Two electrons in a hard sphere of radius 6

In atomic units two electrons have H = −½∇₁² − ½∇₂² + 1/r₁₂, in the continuum ball r < 6, with ψ = 0 at its wall. Enclose E, the second ³S level.

Bounds are rounded outwards (lower ones, floors and orbital energies down, and upper ones and Ritz values up). Gaps and differences come from the printed numbers.

Inside the ball 1/r₁₂ ≥ 1/12, which leaves independent electrons. Their orbitals, bounded by local energies and named as in hydrogen, put floors under the first levels. The last column is an estimate from above, from the largest basis below.
level | orbitals | their energies | floor | Ritz value
1 | 1s 2s | 0.1370, 0.5483 | 0.7686 | 0.9220
2 | 2p 3p | 0.2804, 0.8288 | 1.1925 | 1.3612
3 | 1s 3s | 0.1370, 1.2337 | 1.4540 | 1.6328
4 | 3d 4d | 0.4613, 1.1488 | 1.6934 | 1.8611
Given a floor ρ under level 3, Temple's inequality is E ≥ ⟨H⟩ − variance/(ρ − ⟨H⟩) for ⟨H⟩ < ρ. Lehmann's method optimizes it, and can use any later floor that exceeds the previous level's Ritz value, as at levels 3 and 4.

Let x₁, x₂ and x₁₂ be the distances in units of the radius. Trial functions are (1 − x₁)(1 − x₂) times a polynomial Q in them.

All Q up to a given degree, with gaps relative to ⟨1/r₁₂⟩ ≈ 0.242:
degree | functions | level whose floor is used | Lehmann lower | Ritz upper | relative gap | seconds, given the integrals
2 | 3 | – | no bound | 1.5389 | – | 0.003
3 | 7 | 3 | 0.91 | 1.427 | 2.1 | 0.007
4 | 13 | 3 | 0.96 | 1.374 | 1.7 | 0.01
5 | 22 | 3 | 1.285 | 1.3626 | 0.32 | 0.01
7 | 50 | 4 | 1.36085 | 1.361190 | 0.0014 | 0.01
9 | 95 | 4 | 1.3611754 | 1.361177800 | 9.9e-6 | 0.02
11 | 161 | 4 | 1.361177733 | 1.361177749 | 6.6e-8 | 0.04
The first of these printed bounds to beat the floor 1.1925 is at degree 5.

At degree 5, keeping only some powers of x₁₂, with the best Ritz value standing for E:
powers | functions | Lehmann | Ritz | E − Lehmann | Ritz − E
0 only | 9 | no bound | 1.6473 | – | 0.29
0, 2, 4 | 14 | 1.12 | 1.3703 | 0.24 | 0.0091
0, 1 | 15 | 0.92 | 1.418 | 0.44 | 0.057

The best function's kinetic energy is 1.119 (uncertified). As the radius varies:
radius | lower | upper
3.6 | 3.507944 | 3.507945
4.8 | 2.050613 | 2.050614
6 | 1.361177 | 1.361178
7.2 | 0.978650 | 0.978651